Sums of squares for the gap of a 5-state chain with a matrix-product ground state

On an infinite chain with the states |0⟩, |1⟩, |2⟩, |3⟩, |4⟩, Ω has amplitudes ⋯A(s₁)A(s₂)⋯, where
A(0) = [[0,0,0], [1,0,0], [0,0,0]]
A(1) = [[0,1,0], [0,0,2], [1,0,0]]
A(2) = [[0,0,1], [1,0,0], [0,1,0]]
A(3) = [[0,0,0], [0,0,0], [0,0,2]]
A(4) = [[2,0,0], [0,−2,0], [0,0,0]]
In H = Σhᵢ, each h projects 2 adjacent sites on the kernel of their density matrix in Ω. Bound the bulk gap Δ.

All bounds are rounded outwards (lower ones down, upper ones up). The percentage width comes from the printed bounds, as does the factor after “at least”, which is rounded down.

The entries of A(s₁)A(s₂) give the 2-site states that occur in Ω:
(1,1): |10⟩ + |12⟩ + |21⟩ + 4|44⟩
(1,2): −2|14⟩ + |22⟩ + 2|41⟩
(1,3): 2|11⟩ + 2|23⟩ + 2|42⟩
(2,1): 2|04⟩ + 2|11⟩ + 2|24⟩ − 2|40⟩ − 2|42⟩
(2,2): |01⟩ + 2|12⟩ + |21⟩ + 4|44⟩
(2,3): |02⟩ + 4|13⟩ + |22⟩ − 4|41⟩
(3,1): 2|14⟩ + |20⟩ + |22⟩ + 2|31⟩
(3,2): |11⟩ − 2|24⟩ + 2|32⟩
(3,3): |12⟩ + 2|21⟩ + 4|33⟩
They span 9 of 25 dimensions. Products of length 2 span all 3×3 matrices and 3 sites have exactly 9 zero-energy states. So on any longer stretch those differ only by their end indices, and Ω is the infinite chain's only one. The range of h, split into the parts P that it does not mix, is the orthogonal complement, spanned by these vectors:
P₁: |00⟩; |03⟩; |30⟩; |34⟩; |43⟩
P₂: |01⟩ − |10⟩ − 2|12⟩ − |21⟩ + |33⟩ + |44⟩; 2|01⟩ + 2|10⟩ − 2|21⟩ + |33⟩; 2|01⟩ + 2|10⟩ + 2|21⟩ − |33⟩ − |44⟩
P₃: |13⟩ + |14⟩ − |31⟩ + |41⟩; 2|20⟩ − |31⟩; 2|02⟩ + |13⟩ − 2|22⟩ + |31⟩ + |41⟩; 2|02⟩ − |13⟩ + |14⟩ + 2|22⟩ − 2|31⟩
P₄: |04⟩ + |40⟩; |04⟩ − |23⟩ + |42⟩; |04⟩ − |24⟩ − |32⟩; |04⟩ − 2|11⟩ + 2|23⟩ + |32⟩ − |40⟩

The transfer map E(X) = ΣA(s)XA(s)ᵀ is [[4,1,1], [2,4,4], [1,1,4]] on X₁₁,X₂₂,X₃₃ and [[−4,2,1], [1,0,2], [1,1,0]] on X₁₂,X₂₃,X₃₁ (likewise transposed). From (x − 2)(x − 3)(x − 7)(x³ + 4x² − 5x − 13)² = 0 its top eigenvalue is λ = 7, with left eigenvector L = diag(5, 4, 7) and right R = diag(1, 2, 1). The next in modulus is −4.47, so the correlation length is 2.23.

One site has density matrix [[4,0,4,0,0], [0,33,0,0,0], [4,0,23,0,0], [0,0,0,28,0], [0,0,0,0,52]]/140. A single mode Σₓe^(ikx)(Oₓ − ⟨O⟩)Ω is orthogonal to Ω, so Δ is at most its energy f/S, where f and S are the Fourier sums over all x of ⟨O₀†HOₓ⟩ and of the connected Cₓ = ⟨O₀†Oₓ⟩. The 9 best distinct bounds from the |s⟩⟨t|, with k the best multiple of π/2 or π/3 for each O:
O | ⟨O⟩ | C₀, C₁, C₂ | f | k | S | Δ ≤
|1⟩⟨0| | 0 | 1/35, 0, 2/1715 | 0.022914 − 0.0076195 cos k | 0 | 0.031597 | 0.485
|1⟩⟨2| | 0 | 23/140, 1/28, 13/3430 | 0.147 + 0.0572 cos k | 0 | 0.253 | 0.808
|1⟩⟨4| | 0 | 13/35, −2/49, 9/343 | 0.305 + 0.0733 cos k | π | 107/175 | 0.379
|2⟩⟨4| | 0 | 13/35, −4/245, 27/1715 | 0.389 + 0.0344 cos k | π | 0.514 | 0.690
|3⟩⟨3| | 1/5 | 4/25, 13/175, 31/1225 | 0.135 + 0.0475 cos k | 0 | 97/250 | 0.471
|4⟩⟨0| | 0 | 1/35, −4/245, 16/1715 | 0.0133 − 0.00451 cos k | π | 501/4375 | 0.156
|4⟩⟨1| | 0 | 33/140, −2/49, 9/343 | 0.1917 + 0.02727 cos k | π | 333/700 | 0.346
|4⟩⟨2| | 0 | 23/140, −4/245, 27/1715 | 0.142 + 0.0199 cos k | π | 0.307 | 0.398
|4⟩⟨4| | 13/35 | 286/1225, 13/175, 31/1225 | 0.1725 + 0.01799 cos k | 0 | 0.4615 | 0.413
Optimizing a plane wave of one tensor B that replaces the A's on 1, 2, 3 sites (36, 180, 900 parameters, 7 s) gives Δ ≤ 0.0650, 0.0578, 0.0571 at k = π.

Lower bounds. Let εₘ be the least nonzero level of m consecutive terms with open ends. Terms more than 1 apart commute, so their products are ≥ 0, and ‖h‖ ≤ 1. Squaring the block and adding its translates, as Knabe did, then gives Δ ≥ (mεₘ − 1)/(m − 1), which no length below makes positive. More flexibly, a semidefinite program makes Σᵢⱼhᵢhⱼ/(m − |i − j|) − γΣhᵢ/m + Y⊗1 − 1⊗Y ≥ 0 on the block, where Y acts on the excited states of m − 1 terms, within each class of strings that they connect. Over all translates Y cancels and only distant products are missing, so H² ≥ γH and Δ ≥ γ.
m | largest matrix | εₘ ≥ | unknowns in Y | γ | seconds
2 | 39 | 0.1475 | 31 | fails (≈ −0.57) | 0.08
3 | 204 | 0.1195 | 1971 | 0.0234 | 4

What mattered at m = 3. Each version of that inequality is limited by a worst block state (uncertified), whose products at distance 0, 1, … add up to about the best γ, in units of its energy. With Y = 0 it has 26, 54, 20% of its energy on successive terms, whereas Y forces equal shares.
version | % of its energy in the leading parts of h | products by distance | γ
Y = 0 | P₄: 36, P₃: 28, P₂: 19, P₁: 17 | 1.000, −1.341, 0.094 | none
no products beyond distance 1 | P₄: 33, P₃: 27, P₂: 23, P₁: 17 | 1.000, −1.236 | none
full | P₄: 34, P₃: 27, P₂: 27, P₁: 12 | 1.0000, −1.0293, 0.0528 | 0.0234
The best trial state puts 12, 28, 31, 29% of its energy in P₁, P₂, P₃, P₄.

So 0.0234 ≤ Δ ≤ 0.0571, a width of 59% of the upper bound. The level ε₃ exceeds Δ by a factor of at least 2.0. A ring of 6 sites has gap 0.0557 (uncertified).